The saturation field of the spin-(1, 3/2, 1) Heisenberg double comb with biquadratic exchange

Each cell n ∈ ℤ has spins aₙ, bₙ and cₙ of lengths 1, 3/2 and 1 (ħ = 1), and

H = H₀ − h Sᶻ_total, with H₀ = Σₙ [bₙ·bₙ₊₁ + 1.5 (aₙ·bₙ + bₙ·cₙ) − 0.5 (bₙ·bₙ₊₁)² − 0.75 [(aₙ·bₙ)² + (bₙ·cₙ)²]].

Bracket h_sat, the least h at which the polarized state is a ground state.

Bounds and percentage ranges are rounded outwards (lower ends down, upper ends up), but values after ≈ are rounded to the nearest. Excesses come from the printed numbers.

The polarized state has ⟨H₀⟩ = 9/4 + 2 × 1.5 × 3/2 − 0.5 × 81/16 − 2 × 0.75 × 9/4 = 0.84375 per cell. A magnon (one spin lowered by a step) of momentum k costs an eigenvalue of h + T, where the Hermitian matrix T has

T_aa = −1.6875, T_bb = −3 + 0.75 cos k, T_cc = −1.6875, T_ab = 0.5625√6, T_ac = 0, T_bc = 0.5625√6.

With u = cos k, det(h + T) = (h − 1.6875)(h² + 0.75uh − 4.6875h − (81/64)u + 81/64). This is h(h − 3.9375)(h − 1.6875) at k = 0 and (h − 1.6875)(h² − 5.4375h + 81/32) at k = π. Over all k, the largest root in h occurs at k = π. Below it a magnon lowers the energy, so h_sat ≥ h₁ = (87 + 3√553)/32 ≈ 4.92337.

N magnons that change H₀ by E prove h_sat ≥ −E/N. A site named twice is lowered twice. On Bloch sums of the magnon pairs a₁b₁, b₁b₁, b₁c₁ and b₁b₂ with momentum 0, H₀ changes by [[−5.0625, 1.875√2, 0, 0], [1.875√2, −13.5, 1.875√2, 2.5√3], [0, 1.875√2, −5.0625, 0], [0, 2.5√3, 0, −7.75]], with lowest level at most −16.7774, so h_sat ≥ 8.3887, above h₁. Each row below limits the span from the first magnon to the last, in sites ordered a₁, b₁, c₁, a₂, …, which cramps the larger N.

N | greatest span | states | momentum | mean span | h_sat ≥ | above h₁?
2 | 48 | 147 | 0 | 0.6 | 8.7477 | yes
3 | 24 | 973 | π | 1.3 | 9.7366 | yes
4 | 12 | 1314 | 0 | 5.6 | 8.8902 | yes
5 | 8 | 1234 | π | 5.7 | 8.5807 | yes
6 | 6 | 820 | 0 | 5.9 | 8.2719 | yes

The three magnons favour b₁b₁b₁ (55%), b₁b₁b₂ (14%) and b₁b₂b₂ (14%), with the rest spread over other configurations.

From above, H is the sum of the translates of

K = b₁·b₂ + (3/2) (a₂·b₂ + b₁·c₁) − (1/2) (b₁·b₂)² − (3/4) [(a₂·b₂)² + (b₁·c₁)²] − h[aᶻ₂ + (1/2) (bᶻ₁ + bᶻ₂) + cᶻ₁],

whose polarized state lies below all its states with 1, 2, 3 and 4 magnons beyond h ≈ 4.923, 9.752, 10.9503 and 8.378 respectively (no larger number needs more than the highest of these), so h_sat ≤ 10.951. Longer runs of sites, and added terms that cancel between translates, give these upper bounds:

best cluster tried of each length | equal shares | best terms added | excess over 9.7366 | time
b₁…b₂ | 10.951 | 10.951 | 12% | 0.09 s
a₁…b₂ | 11.772 | 10.899 | 12% | 0.3 s
a₁…c₂ | 10.871 | 10.871 | 12% | 2 s

So 9.7366 ≤ h_sat ≤ 10.871, which exceeds h₁ by 97.7 to 120.9%. The lower bound comes from the row with N = 3 and greatest span 24, and the upper from the row a₁…c₂, by separate certificates that are not printed.

With coupling g on (aₙ·bₙ)² + (bₙ·cₙ)², and 2, 3 and 4 magnons kept within spans of only 32, 16 and 10 sites, which can understate or hide their binding:

g | h₁ | reached at | from 2 to 4 magnons | best upper bound on a₁…c₂
−0.375 | 5.5629 | k = π | 9.4050 (N = 3) | 10.5723
−1.125 | 4.2895 | k = π | 10.1647 (N = 3) | 11.2362
−1.5 | (33 + 3√73)/16 ≈ 3.6645 | k = π | 10.6678 (N = 3) | 11.6629
−2.25 | (45 + 3√129)/32 ≈ 2.4710 | k = π | 11.8319 (N = 3) | 12.6674
−3 | 1.5 | k = π | 13.1308 (N = 3) | 13.8254